Gap of a valence-bond solid of spin 2

An infinite chain repeats the sites A, B, of spins 2, 2. H = Σhᵢ has P(4) on AB and P(2) + 3P(3) + 9P(4) on BA, where P(J) projects two neighbours on total spin J. Bound the bulk gap Δ.

All bounds are rounded outwards (lower ones down, upper ones up). The percentage width comes from the printed bounds, as does the percentage after “at least”, which is rounded down.

The ground state Ω has n = 1, 3 spin-½ singlets on AB, BA, which caps J at 3, 1, and is unique by the AKLT argument. With x = Sᵢ·Sᵢ₊₁:
AB: J = 0, 1, 2, 3, 4 has x = −6, −5, −3, 0, 4, so h = (x + 6)(x + 5)(x + 3)x/2520
BA: J = 0, 1, 2, 3, 4 has x = −6, −5, −3, 0, 4, so h = (x + 6)(x + 5)(2x² − 8x + 63)/630

Upper bounds. The single mode ΣuᵢSᵢᶻΩ is orthogonal to Ω. Sᵢᶻ raises a bond's total spin J by at most 1, so the bond costs K|uᵢ − uᵢ₊₁|², with K the product of the top J's probability, the mean squared matrix element and the first penalty. Correlations are ⟨SᵢᶻSⱼᶻ⟩ = (Sᵢ+1)(Sⱼ+1)/3 times −n/(n+2) for each bond between.
bond | J: probability | squared element | K | −n/(n+2)
AB | 0: 1/10, 1: 27/100, 2: 7/20, 3: 7/25 | 3 → 4: 3/7 | 3/25 | −1/3
BA | 0: 2/5, 1: 3/5 | 1 → 2: 7/6 | 7/10 | −3/5
For uᵢ = (−1)ⁱ a cell has energy 82/25 and squared norm 14, so Δ ≤ 41/175. Optimizing a plane wave that alters Ω's matrix-product tensors on 1, 2, 3 sites (10, 62, 202 parameters, 0.1 s) gives Δ ≤ 0.198, 0.1688, 0.1673 at a phase per cell of 0. On 2 sites, waves with Sᶻ = 0, 1, 2 give 0.1688, 0.1688, 0.469.

On three sites the penalized spins of the two bonds overlap by 6j symbols. The lowest sectors of h₁ + h₂ with several states in which both bonds can be penalized:
sites | total spin | bond spins | overlaps | least nonzero level
ABA | 2 | 4 × 2,3,4 | [[6√5/35,3√7/70,1/70]] | 2450E⁴ − 34300E³ + 126941E² − 156417E + 55566 = 0, E = 0.6084
ABA | 3 | 4 × 2,3,4 | [[3√10/14,√21/14,1/14]] | 98E⁴ − 1372E³ + 5015E² − 5595E + 1134 = 0, E = 0.2584
ABA | 4 | 4 × 2,3,4 | [[√110/14,√77/14,3/14]] | 98E³ − 1372E² + 4885E − 4491 = 0, E = 1.446
ABA | 5 | 4 × 3,4 | [[√3/2,1/2]] | 2E² − 26E + 69 = 0, E = (13 − √31)/2
BAB has the same least levels as ABA.
Over all sectors, listed or not, the nonzero levels are at least 0.2583 on ABA and BAB. As H² ≥ Σ(hᵢ + hᵢ₊₁)² − Σhᵢ², and h² is at most its largest weight times h, H² ≥ γH holds with γ, set by BA, equal to 0.2583 + 0.2583 − 9, which is not positive.

Lower bounds. Let εₘ be the least nonzero level of m consecutive terms with open ends. Terms more than 1 apart commute, so their products are ≥ 0, and ‖h‖ ≤ 9. Squaring the block and adding its translates, as Knabe did, then gives Δ ≥ (mεₘ − 9)/(m − 1), which no length below makes positive. More flexibly, a semidefinite program makes Σᵢⱼhᵢhⱼ/(m − |i − j|) − γΣhᵢ/m + Y⊗1 − 1⊗Y ≥ 0 on the block, where Y acts on the excited states of m − 1 terms, within each total spin. Over all translates Y cancels and only distant products are missing, so H² ≥ γH and Δ ≥ γ.
m | largest matrix | εₘ ≥ | its total spin and sites | unknowns in Y | γ | seconds
2 | 5 | 0.2583 | 3, ABA | 4 | fails (≈ −0.56) | 0.03
3 | 17 | 0.2336 | 3, ABAB | 68 | 0.0671 | 0.2
4 | 70 | 0.2089 | 3, ABABA | 1103 | 0.1595 | 1
5 | 295 | 0.1984 | 4, ABABAB | – | not run | 0.5

What mattered at m = 4. Each version of that inequality is limited by a worst block state (uncertified), whose products at distance 0, 1, … add up to about the best γ, in units of its energy. With Y = 0 it has 17, 33, 33, 17% of its energy on successive terms (averaged over degenerate states), whereas Y forces equal shares, on average over where the block starts.
version | % of its energy in the leading parts of h | products by distance | γ
Y = 0 | AB(4): 53, BA(2): 45, BA(3): 2, the rest: <1 | 1.042, −1.185, 0.129, 0.001 | none
no products beyond distance 1 | AB(4): 53, BA(2): 44, BA(3): 3, the rest: <1 | 1.065, −1.178 | none
full | AB(4): 53, BA(2): 45, BA(3): 2, the rest: <1 | 1.032, −1.007, 0.132, 0.003 | 0.1595

So 0.1595 ≤ Δ ≤ 0.1673, a width of 4.7% of the upper bound. The bound from the best explicit u above is too high by at least 40%.